N-representability conditions along a potential curve: starting from the π electrons of the molecule CC(O)=C1C=C1

We compare three geometries.
A. The molecule C₅H₆O (SMILES CC(O)=C1C=C1, with its heavy atoms numbered from the left). Bond lengths in Å: C2–C4 1.31; C5–C6 1.32.
B. The molecule C₅H₆O, with its C2–C4 bond stretched from 1.31 to 2.30 Å. Bond lengths in Å: C4–C5 1.47; C5–C6 1.32; C4–C6 1.46.
C. The molecule C₅H₆O, with its C2–C4 bond stretched from 1.31 to 3.40 Å. Bond lengths in Å: C4–C5 1.47; C5–C6 1.32; C4–C6 1.46.

We keep 6 electrons in 5 atom-centred combinations of RHF/6-31G orbitals, and freeze the other 38. They are 1 = p(C2), 2 = p(O), 3 = p(C4), 4 = p(C5), 5 = p(C6).

H = Σ h_pq E_pq + ½ Σ (pq|rs)(E_pq E_rs − δ_qr E_ps), where E_pq = a_p†a_q + b_p†b_q, and a and b annihilate up and down electrons. Our bounds are for this finite model, defined by these rounded integrals, with h_pq = h_qp, (pq|rs) = (qp|rs) = (rs|pq) and all others zero. Repulsion integrals under 2 were replaced by their mean field. All energies are in millihartree. H leaves out the nuclear repulsion and the frozen electrons' energy, which change with the geometry, so only the gaps can be compared between geometries. Each integral is given at A/B/C.
h11 = −1758/−1707/−1712, h22 = −2084/−2111/−2129, h33 = −1769/−1380/−1098, h44 = −1493/−1277/−1120, h55 = −1459/−1261/−1112, h12 = −108/−116/−115, h13 = −144/−23/−6, h14 = 9/4/2, h15 = 10/4/2, h23 = 3/3/2, h24 = −1/−2/−1, h25 = −2/−2/−1, h34 = −105/−99/−102, h35 = −102/−100/−104, h45 = −137/−140/−141
(11|11) = 638/563/570, (11|22) = 331/317/318, (11|33) = 344/224/153, (11|44) = 186/141/109, (11|55) = 187/142/110, (22|22) = 785/789/793, (22|33) = 213/160/121, (22|44) = 150/118/95, (22|55) = 134/110/91, (33|33) = 636/623/635, (33|44) = 307/305/307, (33|55) = 308/306/308, (44|44) = 628/635/635, (44|55) = 330/330/330, (55|55) = 630/636/635
(12|12) = 3/2/2, (13|13) = 6/2/0, (34|34) = 3/3/3, (35|35) = 3/3/3, (45|45) = 5/4/4
(11|12) = −4/3/3, (11|13) = −12/−6/0, (11|14) = 5/3/0, (11|15) = 5/3/0, (11|34) = −4/−2/0, (11|35) = −4/−2/0, (22|12) = −6/0/0, (22|13) = −5/−2/0, (22|14) = 2/0/0, (22|15) = 2/0/0, (22|23) = 6/0/0, (22|24) = −2/0/0, (22|35) = −2/0/0, (33|12) = −4/−2/0, (33|13) = −12/−16/−3, (33|23) = 5/5/0, (33|34) = 0/−2/−5, (33|35) = 0/−2/−5, (44|13) = −5/−5/0, (44|14) = 6/4/0, (44|23) = 2/2/0, (44|24) = −2/0/0, (44|34) = 0/−5/−7, (44|35) = 3/2/0, (44|45) = −9/−7/−7, (55|12) = −2/0/0, (55|13) = −5/−5/0, (55|15) = 6/3/0, (55|23) = 0/2/0, (55|34) = 3/2/0, (55|35) = 0/−5/−7, (55|45) = −9/−7/−7

We want one set of conditions that bounds the energy E of the lowest singlet well at all three geometries. Which are needed where? The variational 2-RDM (two-electron reduced density matrix) lower bound, or bootstrap, is a semidefinite program. Its unknowns are the one- and two-body moments (expectation values), and it minimizes ⟨H⟩ under conditions that the true state meets. The moments that it finds, the minimizer, need not be those of any state. They can be taken real, and averaged over spin rotations. We start with the sum rules ⟨N⟩ = 6, ⟨E_pq N⟩ = 6⟨E_pq⟩ and ⟨S²⟩ = 0, and with ⟨O†O⟩ ≥ 0 for every O that removes two electrons (the P condition), adds two (Q) or moves one (G). At each step we try further conditions, going on to larger ones, up to a limit, if none gains much. We shortlist them by their results, and from that list keep the cheapest that lowers the largest gap at least two thirds as much as the best.

For orbital 1, say, α1 = a1†a1, β1 = b1†b1, α1′ = 1 − α1, n1 = E11, m1 = 2 − n1, q1 = n1 − 1, S1 is its spin, and s1 projects on single occupation. Numbers are computed in floating point unless they are called proved. Proved bounds are rounded outwards. Unproved energies and gains can be off by 1 in their last digit, as we round them so that they add up. Working uses the printed numbers, an expectation value given without working uses the unrounded moments, and a 0 may be a small number rounded.

The upper bounds come from trial states. Their main configurations are given as the number of electrons in each orbital, with their weights rounded down.
At A, the lowest singlet eigenvector is at −7048.999, with 12111 40.6%, 22011 9.6%, 02211 9.1%, 12120 8.4%, 12102 8.0%, 12210 3.2%.
At B, the lowest singlet eigenvector is at −6575.736, with 22011 31.2%, 12111 15.4%, 22110 12.8%, 22101 12.7%, 22020 7.2%, 22002 7.1%.
At C, the lowest singlet eigenvector is at −6471.826, with 22011 43.2%, 22110 17.4%, 22101 17.2%, 22020 10.0%, 22002 10.0%, 22200 1.7%.

Step 1. P, Q and G leave gaps of 0.625, 2.495 and 0.002.

We look at A. We show a few of the moments, rounded, in units of 10⁻⁴. We mostly pick ones that differ a lot from the trial state's, or that a test below depends on.
moment | meaning | trial state | minimizer
s4 | p(C5) singly occupied | 6888 | 6909
S1·S4 | spin correlation of p(C2) and p(C5) | −257 | −296
S1·S5 | spin correlation of p(C2) and p(C6) | −228 | −203
S3·S5 | spin correlation of p(C4) and p(C6) | −161 | −213
E41 | an electron from p(C2) to p(C5) | −2052 | −2086
E53 | an electron from p(C4) to p(C6) | 2257 | 2294
E54n5 | an electron from p(C5) to p(C6), times electrons in p(C6) | 3975 | 3946
Against the trial state, the minimizer changes the terms of H that move no electrons by −1.29. Among the others, it saves most on moving an electron from p(C4) to p(C6) (−0.80).

To find the numbered tests, we scan thousands of simple inequalities at the minimizer, and pick a few that it breaks, favouring short ones with a large estimated gain. For contrast, we sometimes add one that it meets.

Erdahl's T1 condition is ⟨O†O + OO†⟩ ≥ 0 for any sum O of products of three annihilators. The three-body terms cancel.
(1) This tests the amplitude for moving an electron from p(C5) to p(C6) with the T1 operators u = a4b4a5, v = a4a5b5 and w = b1a4a5, writing (u,v) for ⟨u†v + vu†⟩.
(u,u) = ⟨α4β4α5 + α4′β4′α5′⟩ = ⟨½ − ½ s4 + ½ q4q5⟩ = 5000 − ½(6909) + ½(−2541) = 275
(v,v) = ⟨α4α5β5 + α4′α5′β5′⟩ = ⟨½ − ½ s5 + ½ q4q5⟩ = 5000 − ½(6882) + ½(−2541) = 288.5
(w,w) = ⟨β1α4α5 + β1′α4′α5′⟩ = ⟨¼ + ¼ q1q4 + ¼ q1q5 + ¼ q4q5 − ⅓ S1·S4 − ⅓ S1·S5 + ⅓ S4·S5⟩ = 2500 + ¼(−209) + ¼(−264) + ¼(−2541) − ⅓(−296) − ⅓(−203) + ⅓(−4738) = 333.5
(u,v) = ⟨b5†b4 − b5†b4α4 − b5†b4α5⟩ = ⟨−½ E54n5 + ½ E54m4⟩ = −½(3946) + ½(4515) = 284.5
(u,w) = ⟨b4†b1 − b4†b1α4 − b4†b1α5⟩ = ⟨⅙ E41 − ½ E41n4 − ⅓ E41q5 − ⅙ E51E45⟩ = ⅙(−2086) − ½(−734) − ⅓(828) − ⅙(−1317) ≈ −37
(v,w) = ⟨−b5†b1 + b5†b1α4 + b5†b1α5⟩ = ⟨−⅙ E51 + ½ E51n5 + ⅓ E51q4 + ⅙ E41E54⟩ = −⅙(−2031) + ½(−690) + ⅓(801) + ⅙(−1402) ≈ 26.8
For O = 4u − 4v + w, (O,O) = 16(275) + 16(288.5) + 333.5 − 32(284.5) + 8(−37) − 8(26.8) ≈ −265, which is impossible. The trial state gives 19.2.

(2) X = −q4 − q5, or 2 less the electrons in p(C5) and p(C6), takes integer values, so X² ≥ X.
⟨X⟩ = ⟨−q4 − q5⟩ = −(−472) − (−635) = 1107
⟨X²⟩ = ⟨2 − s4 − s5 + 2 q4q5⟩ = 20000 − 6909 − 6882 + 2(−2541) = 1127
⟨½X(X − 1)⟩ = ½(1127) − ½(1107) = 10, so it holds. The trial state gives 23.5.

We look at B.
moment | meaning | trial state | minimizer
m1 | holes in p(C2) | 2528 | 2781
s3 | p(C4) singly occupied | 4946 | 5292
s4 | p(C5) singly occupied | 6293 | 6403
E21 | an electron from p(C2) to p(O) | 778 | 865
E54n5 | an electron from p(C5) to p(C6), times electrons in p(C6) | 3196 | 3141
Against the trial state, the minimizer changes the terms of H that move no electrons by −4.23. Among the others, it saves most on moving an electron from p(C2) to p(O) (−2.00).

(3) This tests the amplitude for moving an electron from p(C5) to p(C6) with the T1 operators u = a4b4a5, v = a4a5b5 and w = a3b3a4.
(u,u) = ⟨α4β4α5 + α4′β4′α5′⟩ = ⟨½ − ½ s4 + ½ q4q5⟩ = 806
(v,v) = ⟨α4α5β5 + α4′α5′β5′⟩ = ⟨½ − ½ s5 + ½ q4q5⟩ = 821
(w,w) = ⟨α3β3α4 + α3′β3′α4′⟩ = ⟨½ − ½ s3 + ½ q3q4⟩ = 2228
(u,v) = ⟨b5†b4 − b5†b4α4 − b5†b4α5⟩ = ⟨−½ E54n5 + ½ E54m4⟩ = 735
(u,w) = ⟨−a5†b4†b3a3⟩ = ⟨−½ E43E53⟩ = −405
(v,w) = ⟨a5†b5†b3a3⟩ = ⟨½ E53²⟩ = 309
For O = 3u − 3v + w, (O,O) = 9(806) + 9(821) + 2228 − 18(735) + 6(−405) − 6(309) = −643, which is impossible. The trial state gives 163.

T2 is like T1, but for products of a creator followed by two annihilators. Braces limit O to some orbitals. Three sets in braces give the orbitals for each of O's three factors. Doublet or quartet limits O to that spin. We can ask that a few orbitals have a positive reduced density matrix, with only the electron numbers and spins that the other orbitals can complete. Its higher moments are new unknowns, shared with any other condition on those orbitals.
A condition's cost is its number of Lagrange multipliers: one for an equation or inequality, and r(r + 1)/2 for each spin block with r rows, which makes 1000 for P, Q and G. Its gain is the rise in the bound when we add it and solve again.
To search for good orbitals for a type of condition, we estimate the gains of many choices at one geometry, solve with up to three of the most promising, and list the best at that geometry. Other candidates may just take the orbitals of a numbered test. In all we solve with 17 conditions, and list 9.
condition | cost | gain at A | gain at B | gain at C | largest gap
(2) alone | 1 | 0.000 | 0.000 | 0.000 | 2.495
(3) with any coefficients | 6 | 0.056 | 0.468 | 0.000 | 2.027
density matrix of {1,2} | 15 | 0.000 | 0.000 | 0.000 | 2.495
T1 on {5}{1,4}{4,5} | 16 | 0.116 | 0.076 | 0.000 | 2.419
T2 on {1,2} | 39 | 0.000 | 0.000 | 0.000 | 2.495
T2 on {3}†{4,5}{3,4,5} | 42 | 0.000 | 0.465 | 0.000 | 2.030
quartet T2 on {1,2,3}†{1,5}{4,5} | 45 | 0.192 | 0.000 | 0.000 | 2.495
quartet T2 on {1,4,5} | 45 | 0.044 | 0.822 | 0.001 | 1.673
(3) for every choice of orbitals | 60 | 0.000 | 0.502 | 0.000 | 1.993
We keep quartet T2 on {1,4,5}, and the gaps become 0.581, 1.673 and 0.001.

Step 2. The largest gap is at B.
moment | meaning | trial state | minimizer
m1 | holes in p(C2) | 2528 | 2723
s3 | p(C4) singly occupied | 4946 | 5185
s4 | p(C5) singly occupied | 6293 | 6371
E21 | an electron from p(C2) to p(O) | 778 | 861
E54n5 | an electron from p(C5) to p(C6), times electrons in p(C6) | 3196 | 3157

(4) This tests the amplitude for moving an electron from p(C5) to p(C6) with the T1 operators u = a4b4a5, v = a4a5b5 and w = a3b3a5.
(u,u) = ⟨α4β4α5 + α4′β4′α5′⟩ = ⟨½ − ½ s4 + ½ q4q5⟩ = 809
(v,v) = ⟨α4α5β5 + α4′α5′β5′⟩ = ⟨½ − ½ s5 + ½ q4q5⟩ = 823
(w,w) = ⟨α3β3α5 + α3′β3′α5′⟩ = ⟨½ − ½ s3 + ½ q3q5⟩ = 2278
(u,v) = ⟨b5†b4 − b5†b4α4 − b5†b4α5⟩ = ⟨−½ E54n5 + ½ E54m4⟩ = 734
(u,w) = ⟨a4†b4†b3a3⟩ = ⟨½ E43²⟩ = 304
(v,w) = ⟨−a4†b5†b3a3⟩ = ⟨−½ E43E53⟩ = −412
For O = 3u − 3v − w, (O,O) = 9(809) + 9(823) + 2278 − 18(734) − 6(304) + 6(−412) = −542, which is impossible. The trial state gives 194.

We solve with 11 conditions, and list 6.
condition | cost | gain at A | gain at B | gain at C | largest gap
density matrix of {1,2} | 15 | 0.000 | 0.000 | 0.000 | 1.673
T1 on {5}{3,4}{3,4,5} | 22 | 0.112 | 0.661 | 0.001 | 1.012
T1 on {1,4,5} | 37 | 0.295 | 0.134 | 0.000 | 1.539
T1 on {3,4,5} | 37 | 0.263 | 1.363 | 0.001 | 0.318
quartet T2 on {3,4,5} | 45 | 0.127 | 0.457 | 0.000 | 1.216
T2 on {1,3,4,5}†{1}{3} | 46 | 0.000 | 0.093 | 0.000 | 1.580
We keep T1 on {3,4,5}, and the gaps become 0.318, 0.310 and 0.000.

Step 3. The largest gap is at A.
moment | meaning | trial state | minimizer
S1·S4 | spin correlation of p(C2) and p(C5) | −257 | −306
S1·S5 | spin correlation of p(C2) and p(C6) | −228 | −189
S3·S5 | spin correlation of p(C4) and p(C6) | −161 | −216
E41 | an electron from p(C2) to p(C5) | −2052 | −2077
E53 | an electron from p(C4) to p(C6) | 2257 | 2303

T2′ extends T2 by letting each of its two squares add its own single annihilators, on any of the same orbitals, to O.
We solve with 15 conditions, and list 6.
condition | cost | gain at A | gain at B | gain at C | largest gap
density matrix of {1,2} | 15 | 0.000 | 0.000 | 0.000 | 0.318
quartet T2 on {1,2,3,4,5}†{4}{5} | 15 | 0.000 | 0.034 | 0.000 | 0.318
T1 on {1,4,5} | 37 | 0.078 | 0.032 | 0.000 | 0.278
T2 on {1,2} | 39 | 0.000 | 0.000 | 0.000 | 0.318
density matrix of {3,4,5} | 91 | 0.260 | 0.303 | 0.000 | 0.058
T2′ on {3,4,5}†{4,5}{4,5} | 177 | 0.024 | 0.000 | 0.000 | 0.310
We keep the density matrix of {3,4,5}, and the gaps become 0.058, 0.007 and 0.000.

The non-parallelity error, the largest gap less the smallest, has gone from 2.493 to 0.058. For comparison, P, Q and G would leave 0.017, 0.064 and 0.000 with all of T1 at a cost of 875, or 0.000, 0.000 and 0.000 with all of T2′ at a cost of 10455.

For the conditions that we kept, the Lagrange multipliers write H as a constant plus terms with nonnegative expectation values (a sum-of-squares certificate, too long to print). Rounding them and the trial states, checking in exact arithmetic and rounding the result outwards proves −7049.057 ≤ E(A) ≤ −7048.999, −6575.743 ≤ E(B) ≤ −6575.735 and −6471.826 ≤ E(C) ≤ −6471.825.
Evaluating the certificate in the trial state shows where the remaining gap at A is, rounded so as to add up: 0.007 in P, 0.002 in Q, 0.040 in G, 0.001 in quartet T2 on {1,4,5} and 0.008 in the density matrix of {3,4,5}. The other condition has under 0.001.